An acceptor in a cubic valence band

The Luttinger parameters are γ₁ = 1, γ₂ = 0.1 and γ₃ = 0.2. With spin-3/2 matrices J, in effective atomic units, H = 0.625p² − 0.1Σ_a p_a²J_a² − 0.2Σ_(a<b) p_ap_b(J_aJ_b + J_bJ_a) − 1/r. Enclose E, the lowest level with F_z = L_z + J_z ≡ 3/2 mod 4 and odd parity, in the 3D continuum.

Bounds, including intermediate ones, are rounded outwards (lower ones down, upper ones up). Gaps and percentages come from the printed numbers.

The bands' inverse masses are 0.8 and 1.2 along [001], and 0.6 and 1.4 along [111]. The kinetic energy is ½p·Gp for a 12×12 matrix G, whose symmetric choice has eigenvalues 0.3394 (×4), 1.061 (×4), 1.4 (×2) and 1.8 (×2). The momenta commute, so −0.03iε_abc J_c + 0.13iε_abc J_c³ can be added to G_ab for free, which makes them 0.5957 (×4), 0.6080 (×4), 1.20125 (×2) and 2.39125 (×2).

The kinetic energy is at least 0.2975p², and the sector's lowest Coulomb level has n = 2, so E ≥ −1/(2·0.595·2²) ≥ −0.2101. From above, the trial function r e^(−λr) with nℓ, m, spin = 2p, 0, 3/2 has ⟨H⟩ = 0.46λ² − 0.5λ, and λ = 0.54 gives E ≤ −0.1358.

To prove E ≥ ε, show that H − ε has no negative eigenvalue. For a share t of the kinetic energy, write H − ε = [t(p² + λ²)/2 − 1/r] + W. The bracket is diagonal in the Sturmians, which are Coulomb functions with the common exponent λ and ⟨1/r⟩ = 1. Its entries are tλn − 1, with n = radial nodes + ℓ + 1, so only the first few are negative. W is a sum of squares ‖Xψ‖². Projecting each Xψ on a few Sturmians can only lower it, and leaves a finite matrix (Bazley–Fox).

Now every square is projected on n ≤ N + 1 and ℓ ≤ max ℓ + 1. The upper bound is Rayleigh–Ritz's on n ≤ N, with its own λ, and both are checked in interval arithmetic.
N | max ℓ | functions | λ | t | lower | upper | gap/binding | seconds, given λ
2 | 1 | 3 | 0.8 | 0.57 | −0.1840 | −0.1697 | 0.080 | 0.09
3 | 2 | 6 | 0.75 | 0.59 | −0.1818 | −0.1698 | 0.067 | 0.07
4 | 3 | 16 | 1 | 0.35 | −0.17965 | −0.17827 | 0.0077 | 0.06
6 | 5 | 47 | 1.2 | 0.24 | −0.179064 | −0.178946 | 6.6e-4 | 0.09
8 | 6 | 89 | 1.2 | 0.24 | −0.179003 | −0.1789661 | 2.1e-4 | 0.1
11 | 7 | 212 | 1.5 | 0.15 | −0.1789798 | −0.17897476 | 2.8e-5 | 0.2
15 | 8 | 356 | 1.5 | 0.15 | −0.17897635 | −0.17897541 | 5.3e-6 | 0.5
19 | 9 | 690 | 2 | 0.089 | −0.17897566 | −0.17897554 | 6.7e-7 | 2
The binding energy obeys 0.17897554 ≤ −E ≤ 0.17897566, and relative gaps use its lower end. The earlier lower bound falls short of the best upper one by 17% (G's least eigenvalue).

At N = 11 and ε = −0.1789798, W = ½p·(G − 0.15)p + 0.0102298.

Keeping only the lowest angular momenta, at N = 11 and the same λ, with t searched afresh:
max ℓ | its weight in ψ at N = 19 (uncertified) | lower | upper
1 | 0.9756 | −0.1857 | −0.1698
3 | 0.0240 | −0.17909 | −0.17881
5 | 3.6e-4 | −0.1789819 | −0.1789708

The best Ritz function's moments (uncertified), with the first trial's in brackets, are ⟨1/r⟩ ≈ 0.358 (0.270), ⟨r⟩ ≈ 3.51 (4.63), ⟨p²⟩ ≈ 0.528 (0.292), ⟨J_z⟩ ≈ 0.924 (1.50) and ⟨J_z²⟩ ≈ 1.33 (2.25).

Other levels, bounded the same way:
sector | level | lower | upper | level − E ≥ | ≤
F_z ≡ 3/2 mod 4, even | 1 | −0.55734 | −0.55711 | −0.37837 | −0.37813
F_z ≡ 1/2 mod 4, even | 1 | −0.55734 | −0.55711 | −0.37837 | −0.37813
F_z ≡ 1/2 mod 4, odd | 1 | −0.17898 | −0.17897 | −0.00001 | 0.00001

Varying a factor on γ₂ and γ₃:
factor | binding at least | at most
0.3 | 0.13634 | 0.13635
0.6 | 0.15116 | 0.15117
0.9 | 0.17090 | 0.17092
1 | 0.17897 | 0.17898